Choosing N-representability conditions beyond P, Q and G: 11 electrons in 8 orbitals of the radical O[SiH]Cl

The radical ClH₂OSi (SMILES O[SiH]Cl). Bond lengths in Å: O–Si 1.62; Si–Cl 2.04. We keep 11 electrons in 8 localized ROHF/def2-SVP orbitals of the doublet, and freeze the other 30. Filled in the mean field: 1 = σ(O–Si), 2 = sp(Cl), 3 = σ(Si–Cl), 4 = p(Cl), 5 = p′(Cl). Half filled: 6 = sp(Si). Empty: 7 = σ*(Si–Cl), 8 = σ*(O–Si).

H = Σ h_pq E_pq + ½ Σ (pq|rs)(E_pq E_rs − δ_qr E_ps), where E_pq = a_p†a_q + b_p†b_q, and a and b annihilate up and down electrons. Our bounds are for this finite model, defined by these rounded integrals, with h_pq = h_qp, (pq|rs) = (qp|rs) = (rs|pq) and all others zero. Repulsion integrals under 15 were replaced by their mean field. All energies are in millihartree.
h11 = −3843, h22 = −4665, h33 = −4766, h44 = −4280, h55 = −4282, h66 = −2847, h77 = −3334, h88 = −2726, h12 = 15, h13 = −47, h14 = 9, h15 = 21, h16 = 28, h17 = −88, h18 = −76, h23 = −340, h26 = −8, h27 = 115, h34 = 2, h35 = 33, h36 = 203, h37 = 372, h38 = 64, h46 = 124, h47 = −34, h48 = 112, h56 = 3, h58 = 128, h67 = −293, h68 = −57, h78 = 81
(11|11) = 842, (11|22) = 176, (11|33) = 259, (11|44) = 201, (11|55) = 201, (11|66) = 303, (11|77) = 347, (11|88) = 479, (22|22) = 629, (22|33) = 405, (22|44) = 495, (22|55) = 500, (22|66) = 203, (22|77) = 304, (22|88) = 204, (33|33) = 623, (33|44) = 459, (33|55) = 459, (33|66) = 290, (33|77) = 417, (33|88) = 293, (44|44) = 509, (44|55) = 456, (44|66) = 228, (44|77) = 326, (44|88) = 229, (55|55) = 515, (55|66) = 223, (55|77) = 325, (55|88) = 230, (66|66) = 436, (66|77) = 312, (66|88) = 330, (77|77) = 376, (77|88) = 326, (88|88) = 390
(17|17) = 20, (18|18) = 88, (23|23) = 18, (24|24) = 85, (25|25) = 87, (27|27) = 24, (34|34) = 49, (35|35) = 48, (37|37) = 70, (45|45) = 28, (67|67) = 27, (68|68) = 32, (78|78) = 28
(11|16) = −44, (11|17) = −59, (11|18) = 137, (11|27) = −25, (11|35) = −15, (11|37) = 49, (11|38) = −17, (11|46) = 15, (11|58) = 22, (11|68) = −61, (11|78) = −70, (22|17) = 15, (22|26) = 26, (22|27) = 32, (22|36) = −35, (22|37) = −88, (22|38) = −15, (22|46) = −47, (22|47) = 17, (22|48) = −27, (22|58) = −46, (22|67) = 37, (22|68) = 18, (33|17) = 25, (33|18) = −20, (33|23) = 37, (33|27) = −47, (33|36) = −32, (33|37) = −53, (33|67) = 47, (33|68) = 22, (44|17) = 17, (44|23) = 30, (44|36) = −32, (44|37) = −75, (44|46) = −38, (44|48) = −21, (44|58) = −30, (44|67) = 36, (44|68) = 20, (55|17) = 17, (55|23) = 31, (55|36) = −33, (55|37) = −77, (55|46) = −32, (55|48) = −18, (55|58) = −37, (55|67) = 37, (55|68) = 17, (66|16) = 16, (66|18) = −21, (66|26) = −18, (66|27) = −23, (66|36) = 27, (66|37) = 34, (66|46) = 27, (77|27) = −30, (77|67) = 17, (88|17) = −17, (88|18) = 32, (88|27) = −24, (88|37) = 37, (88|46) = 16, (88|58) = 16, (88|68) = −18
(16|18) = −23, (17|18) = −32, (18|78) = −18, (23|27) = −16, (23|37) = −17, (24|26) = −17, (24|34) = 36, (25|28) = −17, (25|35) = 36, (35|57) = −15, (36|37) = 22, (37|46) = 19, (37|58) = 18

How cheaply can we bound the energy E of the lowest doublet to within 0.07? The variational 2-RDM (two-electron reduced density matrix) lower bound, or bootstrap, is a semidefinite program. Its unknowns are the one- and two-body moments (expectation values), and it minimizes ⟨H⟩ under conditions that the true state meets. The moments that it finds, the minimizer, need not be those of any state. They can be taken real, and averaged over spin rotations. For an open shell, averaging over rotations makes the program smaller but the bound weaker. We start with the sum rules ⟨N⟩ = 11, ⟨E_pq N⟩ = 11⟨E_pq⟩ and ⟨S²⟩ = ¾, and with ⟨O†O⟩ ≥ 0 for every O that removes two electrons (the P condition), adds two (Q) or moves one (G). At each step we try further conditions, going on to larger ones, up to a limit, if none gains much. We shortlist them by their results, and from that list keep the cheapest that meets the target, or else the cheapest that gains at least three quarters as much as the best.

For orbital 1, say, α1 = a1†a1, β1 = b1†b1, α1′ = 1 − α1, n1 = E11, m1 = 2 − n1, S1 is its spin, and z1, s1 and d1 project on zero, single and double occupation. A configuration lists the number of electrons in each orbital. The upper bound comes from a truncated configuration-interaction (CI) trial state, here multireference CISD (up to two electrons moved from 22222100, 22022120 or 02222102), at −27103.388. Its main configurations, with their weights rounded down, are 22222100 99.3%, 22022120 0.20%, 02222102 0.16%, 22121111 0.05%, 22112210 0.04%, 02222111 0.04%. We build several such states with the help of full CI, which is affordable here, and pick one with a small error. Full CI also guides the search, by showing how much is left to gain. Numbers are computed in floating point unless they are called proved. Proved bounds are rounded outwards. Unproved energies and gains can be off by 1 in their last digit, as we round them so that they add up. Working uses the printed numbers, an expectation value given without working uses the unrounded moments, and a 0 may be a small number rounded.

Step 1. P, Q and G give −27104.284, which leaves a gap of 0.896. We show a few of the moments, rounded, in units of 10⁻⁵. We mostly pick ones that differ a lot from the trial state's, or that a test below depends on.
moment | meaning | trial state | minimizer
d7 | σ*(Si–Cl) doubly occupied | 253 | 318
m1n7 | holes in σ(O–Si) times electrons in σ*(Si–Cl) | 130 | 792
m3n7 | holes in σ(Si–Cl) times electrons in σ*(Si–Cl) | 1038 | 1249
n7n8 | electrons in σ*(Si–Cl) times electrons in σ*(O–Si) | 109 | 791
S6·S7 | spin correlation of sp(Si) and σ*(Si–Cl) | 1 | 93
S6·S8 | spin correlation of sp(Si) and σ*(O–Si) | 2 | 28
E81² | a pair from σ(O–Si) to σ*(O–Si) | −8071 | −8603
Against the trial state, the minimizer changes the terms of H that move no electrons by +1.61. Among the others, it saves most on moving a pair from σ(O–Si) to σ*(O–Si) (−0.47), then a pair from σ(Si–Cl) to σ*(Si–Cl) (−0.38), then two electrons from σ(Si–Cl) and p′(Cl) to σ*(Si–Cl) and σ*(O–Si) (−0.32).

Erdahl's T1 condition is ⟨O†O + OO†⟩ ≥ 0 for any sum O of products of three annihilators. The three-body terms cancel. T2 is like T1, but for products of a creator followed by two annihilators. The negative eigenvalues of the whole T1 matrix, over spin orbitals, add up to −2606 in those units, with most weight on products of the orbitals 178 (10%), 177 (8%), 137 (7%) and 167 (7%). Those of T2 add up to −12947, led by 3†17 (6%), 7†38 (5%), 8†17 (3%) and 7†37 (3%).

To find the numbered tests, we scan thousands of simple inequalities at the minimizer, and pick a few that it breaks, favouring short ones with a large estimated gain. For contrast, we sometimes add one that it meets.

(1) X = α2′ + α3′ + β8 − α7 takes integer values, so X(X − 1) ≥ 0.
⟨½X(X − 1)⟩ = ⟨α7 + α2′α3′ − α2′α7 + α2′β8 − α3′α7 + α3′β8 − α7β8⟩ = 402 + 1 − 37 + 16 − 344 + 138 − 201 = −25, which is impossible. The trial state gives 9.9. Mixing in 25/34.9 ≈ 72% of the trial state would repair it, so alone it can close at most that much of the gap.

(2) The spin of sp(Si) can couple to σ*(Si–Cl) only while that holds one electron, and S6·S7 is −¾ in a singlet and ¼ in a triplet. So S6·S7 ≤ ¼ s7.
⟨¼ s7 − S6·S7⟩ = ¼(169) − 93 ≈ −51, which is impossible. The trial state gives 47.

(3) While sp(Si) holds one electron, the other orbitals have spin 0 or 1, to make ½ in all. Then S6·S = ½(S² + S6² − (S − S6)²) is ¾ or −¼. So S6·S ≤ ¾ s6.
⟨S6·S⟩ = ⟨¾ s6 + S1·S6 + S2·S6 + S3·S6 + S4·S6 + S5·S6 + S6·S7 + S6·S8⟩ = ¾(99745) + 14 + (−7) + (−63) + (−11) + (−11) + 93 + 28 ≈ 74852
⟨¾ s6 − S6·S⟩ = ¾(99745) − 74852 ≈ −43, which is impossible. The trial state gives 0.8.

Braces limit O to some orbitals. Three sets in braces give the orbitals for each of O's three factors. Doublet or quartet limits O to that spin. We can ask that a few orbitals have a positive reduced density matrix, with only the electron numbers and spins that the other orbitals can complete. Its higher moments are new unknowns, shared with any other condition on those orbitals.
A condition's cost is its number of Lagrange multipliers: one for an equation or inequality, and r(r + 1)/2 for each spin block with r rows, which makes 6304 for P, Q and G. Its least eigenvalue is that of its matrix at the current minimizer, in the moments' units, with a row for each distinct product of operators. Its gain is the rise in the bound when we add it and solve again. A density matrix has a row for each allowed state. Higher moments are chosen to make the least eigenvalue as large as possible, even where kept conditions share them.
To search for good orbitals for a type of condition, we estimate the gains of many choices, solve with up to three of the most promising, and list the best. Other candidates may just take the orbitals of a numbered test. In all we solve with 13 conditions, and list 10.
condition | cost | least eigenvalue | gain
(1) alone | 1 | – | 0.016
(3) alone | 1 | – | 0.013
(3) for every choice of orbitals | 8 | – | 0.013
(2) for every choice of orbitals | 56 | – | 0.011
quartet T2 on {3,5,6,7,8}†{1,7,8}{3,7,8} | 465 | −72 | 0.122
density matrix of {1,6,7,8} | 847 | −7.4 | 0.594
density matrix of {2,3,7,8} | 847 | −4.1 | 0.159
T1 on {1,3,6,7,8} | 875 | −145 | 0.262
T2 on {3,6,7,8}†{1,7}{1,3,7,8} | 1386 | −102 | 0.172
quartet T1 | 1596 | −51 | 0.108
We keep the density matrix of {1,6,7,8}, and the gap falls to 0.302.

Step 2.
moment | meaning | trial state | minimizer
z3 | σ(Si–Cl) empty | 238 | 260
S3·S6 | spin correlation of σ(Si–Cl) and sp(Si) | −1 | −23
S3·S7 | spin correlation of σ(Si–Cl) and σ*(Si–Cl) | −78 | −96
S6·S7 | spin correlation of sp(Si) and σ*(Si–Cl) | 1 | 32
E73E85 | electrons from σ(Si–Cl) to σ*(Si–Cl) and from p′(Cl) to σ*(O–Si) | −4683 | −5193

The negative eigenvalues of T1 add up to −363, led by 667 (21%), 138 (17%), 367 (13%) and 377 (10%). Those of T2 add up to −1740, led by 3†37 (7%), 3†66 (5%), 7†18 (4%) and 3†36 (4%).

(4) X = β2′ + β3′ + α7 − α2′ − α3′ takes integer values, so X(X − 1) ≥ 0.
⟨½X(X − 1)⟩ = ⟨α2′ + α3′ − α2′β2′ + α2′α3′ − β2′α3′ − α2′β3′ + β2′β3′ − α2′α7 + β2′α7 − α3′β3′ − α3′α7 + β3′α7⟩ = −11, which is impossible. The trial state gives 3.6.

(5) The spin of σ(Si–Cl) can't pair fully with sp(Si) and σ*(Si–Cl) at once. They have spin j ≤ 1, and its product with a spin ½ is at least −(j + 1)/2. So S3·(S6 + S7) ≥ −s3.
⟨s3 + S3·S6 + S3·S7⟩ = 128 + (−23) + (−96) = 9, so it holds. The trial state gives 53.

We solve with 13 conditions, and list 8.
condition | cost | least eigenvalue | gain
density matrix of {2,3,7} | 104 | −0.86 | 0.032
(4) for every choice of orbitals | 168 | – | 0.015
quartet T1 on {1,3,5,6,7,8} | 210 | −6.1 | 0.003
T1 on {3,4,6,7} | 220 | −48 | 0.033
T2 on {3,6,7} | 423 | −38 | 0.032
T1 on {1,3,6,7,8} | 875 | −39 | 0.023
T2 on {3,7}†{3,6}{1,2,3,4,6,7} | 991 | −49 | 0.076
quartet T2 on {1,2,3,4,7} | 1275 | −18 | 0.044
We keep T2 on {3,7}†{3,6}{1,2,3,4,6,7}, and the gap falls to 0.226.

Step 3.
moment | meaning | trial state | minimizer
n7n8 | electrons in σ*(Si–Cl) times electrons in σ*(O–Si) | 109 | 172
S3·S6 | spin correlation of σ(Si–Cl) and sp(Si) | −1 | −26
S6·S7 | spin correlation of sp(Si) and σ*(Si–Cl) | 1 | 24
E32 | an electron from sp(Cl) to σ(Si–Cl) | 147 | 161
E73E85 | electrons from σ(Si–Cl) to σ*(Si–Cl) and from p′(Cl) to σ*(O–Si) | −4683 | −5089

The negative eigenvalues of T1 add up to −148, led by 667 (25%), 367 (11%), 138 (11%) and 377 (6%). Those of T2 add up to −1095, led by 7†18 (5%), 7†37 (5%), 3†37 (4%) and 3†66 (3%).

T2′ extends T2 by letting each of its two squares add its own single annihilators, on any of the same orbitals, to O.
We solve with 23 conditions, and list 12. From a long list like this one we also drop some at random, but never the best of all.
condition | cost | least eigenvalue | gain
T1 on {3,4,6,7} | 220 | −11 | 0.004
T2 on {1,3,7} | 423 | −1.3 | 0.000
density matrix of {2,3,6,7} | 847 | −0.36 | 0.042
quartet T2 on {2,3,4,6,7} | 1275 | −9.2 | 0.024
quartet T2 on {1,2,3,4,7} | 1275 | −3.3 | 0.005
T2 on {2,3,7}†{1,6,7}{2,3,7} | 1626 | −4.5 | 0.012
density matrices of {2,3,6,7} and {5,6,7,8} | 1694 | −0.36 | 0.072
T1 on {2,3,4,6,7,8} | 2695 | −22 | 0.024
quartet T2 on {2,3,4,5,7}†{1,2,3,4,7,8}{2,3,4,5,6,7,8} | 9180 | −8.0 | 0.042
T2′ on {3,5,6,7,8} | 10455 | −14 | 0.022
all of T1 | 15792 | −24 | 0.054
T2 on {1,3,5,6,7,8}†{1,3,5,6,7}{1,3,5,6,7,8} | 26250 | −16 | 0.055
The last addition has cut the gain of T1 on {3,4,6,7} from 0.033 to 0.004. We keep the density matrices of {2,3,6,7} and {5,6,7,8}, and the gap falls to 0.154.

Step 4.
moment | meaning | trial state | minimizer
n7 | electrons in σ*(Si–Cl) | 696 | 728
n7n8 | electrons in σ*(Si–Cl) times electrons in σ*(O–Si) | 109 | 148
S6·S7 | spin correlation of sp(Si) and σ*(Si–Cl) | 1 | 11
E73E64 | electrons from σ(Si–Cl) to σ*(Si–Cl) and from p(Cl) to sp(Si) | −3120 | −3291
E83E75 | electrons from σ(Si–Cl) to σ*(O–Si) and from p′(Cl) to σ*(Si–Cl) | 2491 | 2757
Against the trial state, the minimizer changes the terms of H that move no electrons by +0.481. Among the others, it saves most on moving two electrons from σ(Si–Cl) and p′(Cl) to σ*(Si–Cl) and σ*(O–Si) (−0.077), then two electrons from σ(Si–Cl) and p(Cl) to sp(Si) and σ*(Si–Cl) (−0.065), then a pair from σ(Si–Cl) to σ*(Si–Cl) (−0.057).

The negative eigenvalues of T1 add up to −95, led by 667 (18%), 378 (17%), 178 (9%) and 377 (9%). Those of T2 add up to −734, led by 3†37 (4%), 3†18 (3%), 7†37 (3%) and 7†18 (3%).

We solve with 7 conditions, and list 5.
condition | cost | least eigenvalue | gain
density matrix of {1,3,7,8} | 847 | −0.13 | 0.028
quartet T1 | 1596 | −2.4 | 0.001
quartet T2 on {1,2,3,4,6,7} | 4095 | −6.0 | 0.015
all of T1 | 15792 | −17 | 0.030
T2 on {1,2,3,4,5,6,7,8}†{1,3,7,8}{1,2,3,5,6,7,8} | 61800 | −15 | 0.055
We keep T2 on {1,2,3,4,5,6,7,8}†{1,3,7,8}{1,2,3,5,6,7,8}, and the gap falls to 0.099.

Step 5.
moment | meaning | trial state | minimizer
n7 | electrons in σ*(Si–Cl) | 696 | 722
S3·S6 | spin correlation of σ(Si–Cl) and sp(Si) | −1 | −9
S6·S7 | spin correlation of sp(Si) and σ*(Si–Cl) | 1 | 12
E63E74 | electrons from σ(Si–Cl) to sp(Si) and from p(Cl) to σ*(Si–Cl) | 1638 | 1807
E73E85 | electrons from σ(Si–Cl) to σ*(Si–Cl) and from p′(Cl) to σ*(O–Si) | −4683 | −4828

The negative eigenvalues of T1 add up to −28, led by 667 (27%), 377 (24%), 477 (18%) and 668 (7%). Those of T2 add up to −144, led by 3†47 (7%), 3†66 (7%), 3†37 (6%) and 5†47 (3%).

condition | cost | least eigenvalue | gain
quartet T1 | 1596 | 0.22 | 0.000
all of T1 | 15792 | −7.1 | 0.012
quartet T2 | 25200 | −2.2 | 0.007
We keep all of T1, and the gap falls to 0.087.

In one more step we solve with 3 conditions, but the one that we would keep narrows the gap by only 2%. We stop without it.

These five additions cost 81124, and fall short of the target. Leaving out each addition in turn would lose 0.016, 0.000, 0.011, 0.037 and 0.012. For comparison, P, Q and G would leave 0.390 with all of T1 at a cost of 15792, or 0.027 with all of T2′ at a cost of 164856.

For the member of the multiplet with Sz = S, which S₊ annihilates, instead of the average over rotations, P, Q and G alone would cost 18200 and leave an energy gap of 0.457.

For the conditions that we kept, the Lagrange multipliers write H as a constant plus terms with nonnegative expectation values (a sum-of-squares certificate, too long to print). Rounding them and the trial state, checking in exact arithmetic and rounding the result outwards proves −27103.475 ≤ E ≤ −27103.387.
Evaluating the certificate in the trial state shows where the remaining gap is, rounded so as to add up: 0.015 in Q, 0.023 in G, 0.006 in the density matrix of {1,6,7,8}, 0.011 in the density matrices of {2,3,6,7} and {5,6,7,8}, 0.023 in T2 on {1,2,3,4,5,6,7,8}†{1,3,7,8}{1,2,3,5,6,7,8} and 0.009 in all of T1. The other conditions have under 0.001 each. Full CI gives −27103.398, so 0.010 of the gap is the trial state's own error.